Casimir bounds for Mn₁₅ as an open chain of 15

All 15 sites are Mn²⁺ (s = 5/2). H = Σ J Sᵢ·Sⱼ over 14 bonds (model values, cm⁻¹):
J = 4 on 6–7, 9–10
J = 3 on 4–5, 5–6, 10–11, 11–12
J = 2 on 1–2, 2–3, 3–4, 7–8, 8–9, 12–13, 13–14, 14–15
Bound E₀, the lowest of its 4.7×10¹¹ energies, by splitting H into solvable pieces.

Bounds are rounded outwards (lower ones down, upper ones up). Gaps, the slack and its shares come from the printed numbers.

If H is a sum of pieces, E₀ is at least the sum of their lowest eigenvalues. S(A) sums the spins on the sites A, so S(A)² = Σ s(s+1) + 2Σ Sᵢ·Sⱼ. Two such spins of sizes a and b, coupled to c (written a ⊗ b → c), have S(A)·S(B) = [c(c+1) − a(a+1) − b(b+1)]/2. Images are under (1 15)(2 14)(3 13)(4 12)(5 11)(6 10)(7 9).

Minimizing each bond, E₀ ≥ −8×2×(5/2)×(5/2 + 1) − 4×3×(5/2)×(5/2 + 1) − 2×4×(5/2)×(5/2 + 1) = −315. That would need S₂·S(1,3) = −2×8.75 = −17.5, below its minimum −15.

A star is a site with some of its neighbours. A linear program shares the couplings among stars:
  2 S₂·S(1,3) ≥ −2×(5/2)×(5 + 1) = −30; likewise S₁₄·S(13,15)
  2 S₄·S(3,5) ≥ −2×(5/2)×(5 + 1) = −30; likewise S₁₂·S(11,13)
  S₅·S(4,6) ≥ −(5/2)×(5 + 1) = −15; likewise S₁₁·S(10,12)
  2 S₆·S(5,7) ≥ −2×(5/2)×(5 + 1) = −30; likewise S₁₀·S(9,11)
  2 S₇·S(6,8) ≥ −2×(5/2)×(5 + 1) = −30; likewise S₉·S(8,10)
Pairs in several pieces get their full J: 2 + 1 = 3 on 4–5, 5–6; 2×2 = 4 on 6–7 (and pairs equivalent by symmetry). So E₀ ≥ −2×30 − 2×30 − 2×15 − 2×30 − 2×30 = −270.

Any state's mean energy bounds E₀ from above. A collinear state with 2, 4, 6, 8, 10, 12, 14 down satisfies every bond and gives −2×25 − 4×18.75 − 8×12.5 = −225. In a coupled state Sᵢ acts as gᵢS(A) (projection theorem), with g = 1 at first. Joining A to B adds the energy K times the product S(A)·S(B), where K = Σ J gᵢgⱼ over the bonds between them:
  Align S(1,3) to 5: g = 1/2.
  Align S(6,8) to 5: g = 1/2.
  Align S(9,11) to 5: g = 1/2.
  Align S(13,15) to 5: g = 1/2.
  S(1,3) with S₂, 5 ⊗ 5/2 → 5/2: product (8.75 − 30 − 8.75)/2 = −15, K = 2×2×(1/2) = 2, energy −30; g scales by (30 − 15)/8.75 = 12/7 and −5/7.
  S(1,2,3) with S₅, 5/2 ⊗ 5/2 → 5: product (30 − 8.75 − 8.75)/2 = 6.25, K = 0, energy 0; g scales by 1/2 and 1/2.
  S(1,2,3,5) with S₄, 5 ⊗ 5/2 → 5/2: product (8.75 − 30 − 8.75)/2 = −15, K = 2×(3/7) + 3×(1/2) = 33/14, energy −495/14; g scales by (30 − 15)/8.75 = 12/7 and −5/7.
  S(9,11) with S₁₀, 5 ⊗ 5/2 → 5/2: product (8.75 − 30 − 8.75)/2 = −15, K = 4×(1/2) + 3×(1/2) = 3.5, energy −52.5; g scales by (30 − 15)/8.75 = 12/7 and −5/7.
  S(13,15) with S₁₄, 5 ⊗ 5/2 → 5/2: product (8.75 − 30 − 8.75)/2 = −15, K = 2×2×(1/2) = 2, energy −30; g scales by (30 − 15)/8.75 = 12/7 and −5/7.
  S(1…5) with S₇, 5/2 ⊗ 5/2 → 5: product (30 − 8.75 − 8.75)/2 = 6.25, K = 0, energy 0; g scales by 1/2 and 1/2.
  S(9,10,11) with S(13,14,15), 5/2 ⊗ 5/2 → 5: product (30 − 8.75 − 8.75)/2 = 6.25, K = 0, energy 0; g scales by 1/2 and 1/2.
  S(9,10,11,13,14,15) with S₁₂, 5 ⊗ 5/2 → 5/2: product (8.75 − 30 − 8.75)/2 = −15, K = 3×(3/7) + 2×(3/7) = 15/7, energy −225/7; g scales by (30 − 15)/8.75 = 12/7 and −5/7.
  S(1…5,7) with S(9…15), 5 ⊗ 5/2 → 15/2: product (63.75 − 30 − 8.75)/2 = 12.5, K = 0, energy 0; g scales by (30 + 12.5)/63.75 = 2/3 and 1/3.
  S(1…5,7,9…15) with S(6,8), 15/2 ⊗ 5 → 5/2: product (8.75 − 63.75 − 30)/2 = −42.5, K = 3×(2/7)×(1/2) + 4×(1/3)×(1/2) + 2×(1/3)×(1/2) + 2×(12/49)×(1/2) = 82/49, energy −3485/49.
So E₀ ≤ −2×30 − 495/14 − 52.5 − 225/7 − 3485/49 = −12305/49, with S = 5/2.

method | certified E₀ | relative gap to −261.19
14 bonds | ≥ −315.00 | 21%
+ 13 stars | ≥ −270.00 | 3.4%
+ mixtures of S(A)², S(B)², S(A)·S(B) on pairs, ≤ 6 connected sites, stars or bicliques (0.3 s) | ≥ −270.00 | 3.4%
SDP, ⟨O†O⟩ ≥ 0 for O linear in the spins (56 moments, <0.1 s) | ≥ −315.01 | 21%
SDP, O quadratic (2877 moments, 11 s) | ≥ −262.01 | 0.31%
collinear | ≤ −225.00 | 14%
coupled | ≤ −251.12 | 3.9%
matrix-product state (80 multiplets kept, S = 5/2, 3 s) | ≤ −261.19 | 0

Uncertified ⟨Sᵢ·Sⱼ⟩, averaged over images, in the matrix-product state (coupled state in brackets): −7.72 (−7.50) on 1–2, −7.05 (−7.50) on 2–3, −7.07 (−6.43) on 3–4, −7.35 (−6.96) on 4–5, −7.00 (−6.79) on 5–6, −7.52 (−7.29) on 6–7, −6.91 (−6.14) on 7–8. The last split's slack, −261.19 + 270 = 8.81, divides among its pieces by how far their means in that state (from unrounded correlations) exceed their minima:
piece | mean | minimum | share with images
2 S₄·S(3,5) | −28.82 | −30 | 27%
2 S₇·S(6,8) | −28.85 | −30 | 26%
2 S₆·S(5,7) | −29.04 | −30 | 22%
S₅·S(4,6) | −14.35 | −15 | 15%
2 S₂·S(1,3) | −29.54 | −30 | 10%